Replacing the long-range repulsion in an acyclic C₁₂H₁₄ non-Kekulé diradical by a short-range lower bound

The molecule is C₁₂H₁₄, with the SMILES [CH2]C(C=C)=CC([CH2])=C(C=C)C=C. Its 12 carbons, numbered in that order, have one π orbital each, and the 11 bonds are 1–2–3–4, 5–6–7, 8–9–10, 11–12, 2–5, 6–8 and 8–11. The Hamiltonian is H = −t Σ hᵢⱼ + U Σ nᵢ↑nᵢ↓ + Σ Vᵢⱼ(nᵢ − 1)(nⱼ − 1), where hᵢⱼ = Σσ (c†ᵢσ cⱼσ + h.c.) hops along a bond. Here t = 2.4 eV and U = 11.13 eV. The geometry is idealized as flat, with bonds of 1.4 Å and 120° angles; 5–2–3–4, 3–2–5–6, 2–5–6–8, 5–6–8–9, 6–8–9–10 and 6–8–11–12 are trans. The last sum has each pair of atoms once. At r Å apart, Vᵢⱼ is the Mataga–Nishimoto form U/(1 + Ur/14.4) rounded to 0.01 eV, which at the shortest distances gives 5.35 eV at 1.40 Å, 3.87 eV at 2.425 Å and 3.52 eV at 2.80 Å.

E₀ is the lowest energy of this finite Pariser–Parr–Pople model with 12 π electrons. How much of the repulsion can a short-range model keep, while staying below it as an operator?

Bounds are rounded outwards (lower ones down, upper ones up), and the uniform repulsion W is rounded down. Errors come from the printed numbers.

Up to one-body terms the repulsion is ½Σᵢⱼ Vᵢⱼnᵢnⱼ, with Vᵢᵢ = U. Some of its rows are:
atom 1: 11.13, 5.35, 3.87, 3.52, 3.87, 3.52, 3.87, 2.62, 2.27, 1.87, 2.27, 1.87
atom 2: 5.35, 11.13, 5.35, 3.87, 5.35, 3.87, 3.52, 2.88, 2.34, 1.95, 2.62, 2.09
atom 3: 3.87, 5.35, 11.13, 5.35, 3.87, 2.88, 2.62, 2.34, 1.95, 1.68, 2.27, 1.87
atom 4: 3.52, 3.87, 5.35, 11.13, 2.88, 2.34, 2.27, 1.95, 1.68, 1.47, 1.87, 1.58
atom 5: 3.87, 5.35, 3.87, 2.88, 11.13, 5.35, 3.87, 3.87, 2.88, 2.34, 3.52, 2.62
atom 6: 3.52, 3.87, 2.88, 2.34, 5.35, 11.13, 5.35, 5.35, 3.87, 2.88, 3.87, 2.88

Put xᵢ = nᵢ − 1, so that Σxᵢ = 0; all eigenvalues below are on such neutral vectors. If V − W is positive semidefinite on them, dropping ½x·(V − W)x can only lower the energy. This is Onsager's argument, and it leaves the repulsion W and a one-body potential. The simpler model's ground state, tried in the full H, also gives an upper bound. A uniform on-site W can be as large as V's least eigenvalue, 4.555 eV, whose charge pattern is (0.08, −0.28, 0.11, −0.05, 0.34, −0.53, 0.19, 0.54, −0.28, 0.08, −0.30, 0.09). With W = 4.55 eV, the dropped term's mean in H's numerical ground state is spread over V's eigenvectors as follows.

eigenvalue v | ⟨x²⟩ along it | ½(v − 4.55)⟨x²⟩
4.555 | 0.5176 | 0.001
4.787 | 0.5000 | 0.059
5.215 | 0.4535 | 0.151
5.391 | 0.4520 | 0.190
5.841 | 0.4142 | 0.267
6.710 | 0.2592 | 0.280
7.533 | 0.2242 | 0.334
7.943 | 0.1619 | 0.275
9.305 | 0.1027 | 0.244
11.243 | 0.0854 | 0.286
17.672 | 0.0246 | 0.161

A small semidefinite program then chooses, for each of three ranges, a W that is positive semidefinite on neutral vectors and makes that mean nearly least, and V − W ⪰ 0 is checked exactly after rounding. The longest-ranged W is not shown. The table has each entry where some W isn't 0.

atom or pair | V | W on-site | W up to one bond
1 | 11.13 | 5.72 | 6.59
2 | 11.13 | 3.84 | 5.96
3 | 11.13 | 4.77 | 6.77
4 | 11.13 | 5.91 | 7.79
5 | 11.13 | 5.35 | 5.61
6 | 11.13 | 3.96 | 5.89
7 | 11.13 | 6.00 | 6.07
8 | 11.13 | 4.38 | 6.01
9 | 11.13 | 4.55 | 6.83
10 | 11.13 | 5.97 | 7.09
11 | 11.13 | 4.60 | 6.77
12 | 11.13 | 5.89 | 7.24
1–2 | 5.35 | 0 | 0.88
2–3 | 5.35 | 0 | 0.81
2–5 | 5.35 | 0 | 0.67
3–4 | 5.35 | 0 | 1.71
5–6 | 5.35 | 0 | 0.61
6–7 | 5.35 | 0 | 0.77
6–8 | 5.35 | 0 | 0.71
8–9 | 5.35 | 0 | 0.83
8–11 | 5.35 | 0 | 0.81
9–10 | 5.35 | 0 | 1.64
11–12 | 5.35 | 0 | 1.64

Each interacting model's energy is certified by Barta's inequality in Lieb's cone of spin-reflection-positive states, in about 16 s. The best determinant found, with Sᶻ = 1, gives −17.651 eV, which is 2.208 eV above the last row's upper bound. Errors are measured from that bound, as shares of this correlation energy.

W | largest eigenvalue of V − W | dropped term's mean in H's state | Σ⟨nᵢ↑nᵢ↓⟩ in the simpler model | E₀ ≥ | E₀ ≤ | lower bound's error
none (Hartree) | 17.67 | 9.518 | degenerate | −33.112 | – | 600%
uniform on-site | 13.12 | 2.248 | 1.89 | −22.408 | −19.503 | 115%
on-site | 12.65 | 1.630 | 1.78 | −21.679 | −19.635 | 82%
up to one bond | 9.03 | 0.754 | 1.69 | −20.661 | −19.805 | 36%
up to two bonds | 7.81 | 0.485 | 1.66 | −20.369 | −19.831 | 23%
all of V | 0.00 | 0.000 | 1.60 | −19.860 | −19.859 | –

Cutting V off in the fluctuations x, while keeping the one-body potential, isn't safe. Taking U alone or U and the bonds' Vᵢⱼ as W leaves least eigenvalues of −6.58 and −8.37 eV in V − W, and gives energies of about −13.567 and −19.797 eV, both above E₀.